BC¹⁰⁺ at a bond length of 1: a lower bound from the local energy, built term by term

An electron moves around two fixed nuclei on the z axis: A, of charge 6, at z = −0.5, and B, of charge 5, at z = 0.5. Its distances are a from A and b from B. E is the ground-state energy. In atomic units, without the constant Coulomb energy between A and B,
  H = −∇²/2 + V, with V = −6/a − 5/b.
A large variational calculation gives E ≈ −23.0700 (computed), and the continuum starts at 0. The task is to prove a lower bound without a basis set.

The configurations are |a − b| ≤ 1 ≤ a + b. Let c = (a² + b² − 1)/(2ab), the cosine of the angle between the directions to A and B. The lowest state is unique and has no nodes, so it is a function of a and b. With Δ = ∇²,
  |∇a|² = 1, |∇b|² = 1, ∇a·∇b = c, Δa = 2/a, Δb = 2/b.

The local energy of φ = exp(−S) is
  W = Hφ/φ = V + ΔS/2 − |∇S|²/2.
For any state ψ of this form, integration by parts gives ⟨ψ|H − W|ψ⟩ = ∫|∇ψ − ψ∇φ/φ|²/2 ≥ 0, so E ≥ inf W (Barta's inequality). Here S must be finite inside the region. It may have cusps, but no kink across a surface, which would add a delta function to W. W is concave in the coefficients of S, so optimizing them is a convex problem with one constraint for each configuration, and only a few constraints are active. Adding a multiple of f to S changes W at the rate Δf/2 − ∇S·∇f. It can raise the best bound by at most its coefficient times the sum of these rates, weighted by the active constraints' Lagrange multipliers. Limits are for ε → 0⁺. Where W diverges, the constraint is that its leading coefficient is not negative, and the rates are those of that coefficient. The rates use the printed coefficients. Multipliers and optimized values are only computed. The multipliers add up to 1, apart from those where W diverges, and negligible ones are left out. “Proved” means that W ≥ the bound, with its denominators cleared, was verified rigorously for all configurations by Bernstein subdivision. Proved bounds are rounded down, and the gaps and their percentages come from the bounds and E as printed.

Start with S = αa + βb, for which
  W = (α − 6)/a + (β − 5)/b − α²/2 − β²/2 − αβc.
With β = 5 and α = 6, E ≥ −61 is proved, which leaves a gap of 38 to the computed E.
At the optimum, the active constraints are:
  (1) a = 0.2, b = 1.2 (on the axis, on the side of A): W = −α²/2 − αβ − β²/2 + 5α + 5β/6 − 205/6, multiplier 1
  (2) a = 1 + ε, b = ε (at B): εW → β − 5, multiplier 10
  (3) a = ε, b = 1 + ε (at A): εW → α − 6, multiplier 6
Constraint (1) lies on a = b − 1, where
  W = (β − 5)/b − (α + β)²/2 + (α − 6)/(b − 1).

Each new term comes from a scan of simple ones, with constants sized from the variational wave function. Every candidate in turn is added, with all the coefficients roughly optimized, and one is picked by how much of the gap it closes, with a penalty for a long Δf. The other candidates shown are sampled afterwards, favouring those that gain, but leaving out any that beat it or nearly tie. Pairs of the candidates shown are tried too, though some may be skipped. A pair is kept only if it looks clearly better than those tried that include the term picked and have no tiny coefficient. The search also tries dropping a term that it added earlier, or changing any constant in it. These tries are reported only when they are adopted.

Round 1. About 55 candidates are tried for a term γf, including these:
  f = ab, Δf = 2a/b + 2b/a + 2c. It makes ε²W → −2γ² at a = 1/ε + 1, b = 1/ε, so γ = 0.
  f = b/(1 + a), Δf = 2/(b(1 + a)) − 2b/(a(1 + a)²) − 2c/(1 + a)² + 2b/(1 + a)³.
  f = ln(3 − a + b), Δf = −2/(a(3 − a + b)) + 2/(b(3 − a + b)) + 2(c − 1)/(3 − a + b)².
  f = ln(0.5 + (a − b)²), Δf = 4(a − b)/(a(0.5 + (a − b)²)) − 4(a − b)/(b(0.5 + (a − b)²)) + 4(1 − c)/(0.5 + (a − b)²) + 8(a − b)²(c − 1)/(0.5 + (a − b)²)².
  f = ab/(0.5 + a + b), Δf = 2a/(b(0.5 + a + b)) + 2b/(a(0.5 + a + b)) + 2c/(0.5 + a + b) − 2a(2 + c)/(0.5 + a + b)² − 2b(2 + c)/(0.5 + a + b)² + 4ab(1 + c)/(0.5 + a + b)³.
With all the coefficients optimized again:
  f | rates at (1), (2), (3) | weighted sum | best γ | bound
  b/(1 + a) | −3.5, 0.5, −1 | −4.5 | −8.6 | −35
  ln(3 − a + b) | −1.0, 0.5, −0.25 | 2.5 | 20 | −24
  ln(0.5 + (a − b)²) | −5.6, −1.3, −1.3 | −26 | −1.7 | −25
  ab/(0.5 + a + b) | −3.9, 0.67, 0.67 | 6.8 | 8.3 | −26
Keep ln(3 − a + b), so that S = αa + βb + γ ln(3 − a + b).
With γ = 20.3, β = −4.9 and α = 11.25, E ≥ −24.16 is proved, which leaves a gap of 1.1.
At the optimum, the active constraints are:
  (1) a = 0.162, b = 1.008 (on the side of A): multiplier 0.93
  (2) a = 1.034, b = 0.133 (on the side of B): multiplier 0.07

Round 2. About 50 candidates are tried for a term δf, including these:
  f = (a − b)²/(0.5 + (a − b)²), Δf = 4(1 − 9a² + 18ab − 9b² + 2a⁴ − 8a³b + 12a²b² − 8ab³ + 2b⁴)/(ab(1 + 2a² − 4ab + 2b²)³).
  f = (a − b)²/(2 + (a − b)²), Δf = 4(2 − 9a² + 18ab − 9b² + a⁴ − 4a³b + 6a²b² − 4ab³ + b⁴)/(ab(2 + a² − 2ab + b²)³).
  f = (a − b)⁴, Δf = 8(a − b)³/a − 8(a − b)³/b + 24(1 − c)(a − b)².
  f = ln(0.5 + (a − b)²).
With all the coefficients optimized again:
  f | rates at (1), (2) | weighted sum | best δ | bound
  (a − b)²/(0.5 + (a − b)²) | −0.98, −2.9 | −1.1 | −0.64 | −23.47
  (a − b)²/(2 + (a − b)²) | −0.17, −2.0 | −0.30 | −2.2 | −23.59
  (a − b)⁴ | 6.7, −6.1 | 5.8 | 0.11 | −23.60
  ln(0.5 + (a − b)²) | −0.69, −6.2 | −1.1 | −0.74 | −23.43
Keep ln(0.5 + (a − b)²), so that S = αa + βb + γ ln(3 − a + b) + δ ln(0.5 + (a − b)²).
With δ = −0.74, γ = 11.5, β = −1.7 and α = 7.92, E ≥ −23.45 is proved, which leaves a gap of 0.38.
At the optimum, the active constraints are:
  (1) a = 0.23, b = 0.94 (on the side of A): multiplier 0.753
  (2) a = 0.09, b = 1.09 (on the axis, on the side of A): multiplier 0.24
  (3) a = 1.09, b = 0.09 (on the axis, on the side of B): multiplier 0.007
Constraint (3) lies on a = 1 + b, where
  W = (6β + 3γ − 8δ − 30)/(6b) − (α + β)²/2 + (6α − 3γ + 8δ − 36)/(6(1 + b)).

Round 3. About 45 candidates are tried for a term ηf, including these:
  f = b²/(0.3 + b²), Δf = 6/(0.3 + b²) − 14b²/(0.3 + b²)² + 8b⁴/(0.3 + b²)³.
  f = ln(0.5 + a + b), Δf = 2/(a(0.5 + a + b)) + 2/(b(0.5 + a + b)) − 2(1 + c)/(0.5 + a + b)².
  f = a²/(0.3 + a²), Δf = 6/(0.3 + a²) − 14a²/(0.3 + a²)² + 8a⁴/(0.3 + a²)³.
  f = a²/(1 + a), Δf = 6/(1 + a) − 6a/(1 + a)² + 2a²/(1 + a)³.
With all the coefficients optimized again:
  f | rates at (1), (2), (3) | weighted sum | best η | bound
  b²/(0.3 + b²) | 0.21, −1.9, 5.6 | −0.26 | −0.27 | −23.39
  ln(0.5 + a + b) | −0.24, −0.95, −0.95 | −0.42 | −0.39 | −23.28
  a²/(0.3 + a²) | −0.66, 5.6, −1.9 | 0.83 | 0.021 | −23.42
  a²/(1 + a) | 0.040, 1.5, −4.0 | 0.36 | 0.13 | −23.41
Keep ln(0.5 + a + b), so that S = αa + βb + γ ln(3 − a + b) + δ ln(0.5 + (a − b)²) + η ln(0.5 + a + b).
With η = −0.39, δ = −0.74, γ = 11.4, β = −1.42 and α = 8.124, E ≥ −23.29 is proved, which leaves a gap of 0.22.
At the optimum, the active constraints are:
  (1) a = 0.153, b = 1.153 (on the axis, on the side of A): multiplier 0.39
  (2) a = 0.145, b = 0.855 (between A and B, on the side of A): multiplier 0.33
  (3) a = 0.31, b = 1.01 (on the side of A): multiplier 0.27
  (4) a = 1.16, b = 0.16 (on the axis, on the side of B): multiplier 0.01
  (5) a = ε, b = 1 + ε (at A): εW → α − γ/4 − 4δ/3 + 2η/3 − 6, multiplier 0.25
Constraint (2) lies on a = 0.5 + 0.5ℓ, b = 0.5 − 0.5ℓ for some ℓ, where
  W = 2(3α + 2η − 18)/(3(1 + ℓ)) + 4δℓ/((1 + ℓ)(0.5 + ℓ²)) − 2γ/((1 + ℓ)(3 − ℓ)) + 2(3β + 2η − 15)/(3(1 − ℓ)) − 4δℓ/((1 − ℓ)(0.5 + ℓ²)) + 2γ/((1 − ℓ)(3 − ℓ)) + 4δ/(0.5 + ℓ²) − 8δℓ²/(0.5 + ℓ²)² − 2γ/(3 − ℓ)² − (α − β + 4δℓ/(0.5 + ℓ²) − 2γ/(3 − ℓ))²/2.

Round 4. Try other constants in the term ln(3 − a + b), written as ln(1 + k − a + b):
  k = 0.3: −23.931
  k = 1: −23.236
Keep k = 1, so that S = αa + βb + γ ln(2 − a + b) + δ ln(0.5 + (a − b)²) + η ln(0.5 + a + b).
With η = −0.39, δ = −0.56, γ = 5.4, β = −0.617 and α = 7.314, E ≥ −23.242 is proved, which leaves a gap of 0.17.
At the optimum, the active constraints are:
  (1) a = 0.31, b = 1.01 (on the side of A): multiplier 0.34
  (2) a = 0.152, b = 1.152 (on the axis, on the side of A): multiplier 0.33
  (3) a = 0.1475, b = 0.8525 (between A and B, on the side of A): multiplier 0.3
  (4) a = 1.11, b = 0.21 (on the side of B): multiplier 0.03
  (5) a = ε, b = 1 + ε (at A): εW → α − γ/3 − 4δ/3 + 2η/3 − 6, multiplier 0.58

Round 5. About 40 candidates are tried for a term ζf, including these:
  f = (a − b)²/(0.5 + (a − b)²).
  f = (a − b)⁶, Δf = 12(a − b)⁵/a − 12(a − b)⁵/b + 60(1 − c)(a − b)⁴.
  f = ab/(1 + a + b), Δf = −(1 − 3a² + 2ab − 3b² − 2a³ − 2b³)/(ab(1 + a + b)²).
  f = (a − b)²/(0.2 + (a − b)²), Δf = 10(1 − 18a² + 36ab − 18b² + 5a⁴ − 20a³b + 30a²b² − 20ab³ + 5b⁴)/(ab(1 + 5a² − 10ab + 5b²)³).
With all the coefficients optimized again:
  f | rates at (1), (2), (3), (4), (5) | weighted sum | best ζ | bound
  (a − b)²/(0.5 + (a − b)²) | 0.80, −2.5, 1.9, −1.6, −0.44 | −0.29 | −0.20 | −23.197
  (a − b)⁶ | 8.1, −34, 21, −0.71, −6 | −5.7 | −0.0029 | −23.227
  ab/(1 + a + b) | −1.2, −0.031, 0.28, −0.64, 0.5 | −0.063 | no gain (meaning under about 1% of what is left to gain)
  (a − b)²/(0.2 + (a − b)²) | 0.067, −1.6, 0.11, −1.2, −0.28 | −0.67 | −0.099 | −23.172
Keep (a − b)²/(0.2 + (a − b)²), so that S = αa + βb + γ ln(2 − a + b) + δ ln(0.5 + (a − b)²) + η ln(0.5 + a + b) + ζ(a − b)²/(0.2 + (a − b)²).
With ζ = −0.099, η = −0.39, δ = −0.51, γ = 5.6, β = −0.736 and α = 7.42, E ≥ −23.174 is proved, which leaves a gap of 0.10.
The search went further, but those steps are left out, as each gained little or was not proved.

In all, S = 7.42a − 0.736b + 5.6 ln(2 − a + b) − 0.51 ln(0.5 + (a − b)²) − 0.39 ln(0.5 + a + b) − 0.099(a − b)²/(0.2 + (a − b)²)
gives E ≥ −23.174. The gap is 0.27% of the first one, and 0.45% of the binding energy. Optimized, all the terms give −23.172, and leaving out one that was added earlier would give:
  without ln(2 − a + b): −24.65
  without ln(0.5 + (a − b)²): −23.91
  without ln(0.5 + a + b): −23.32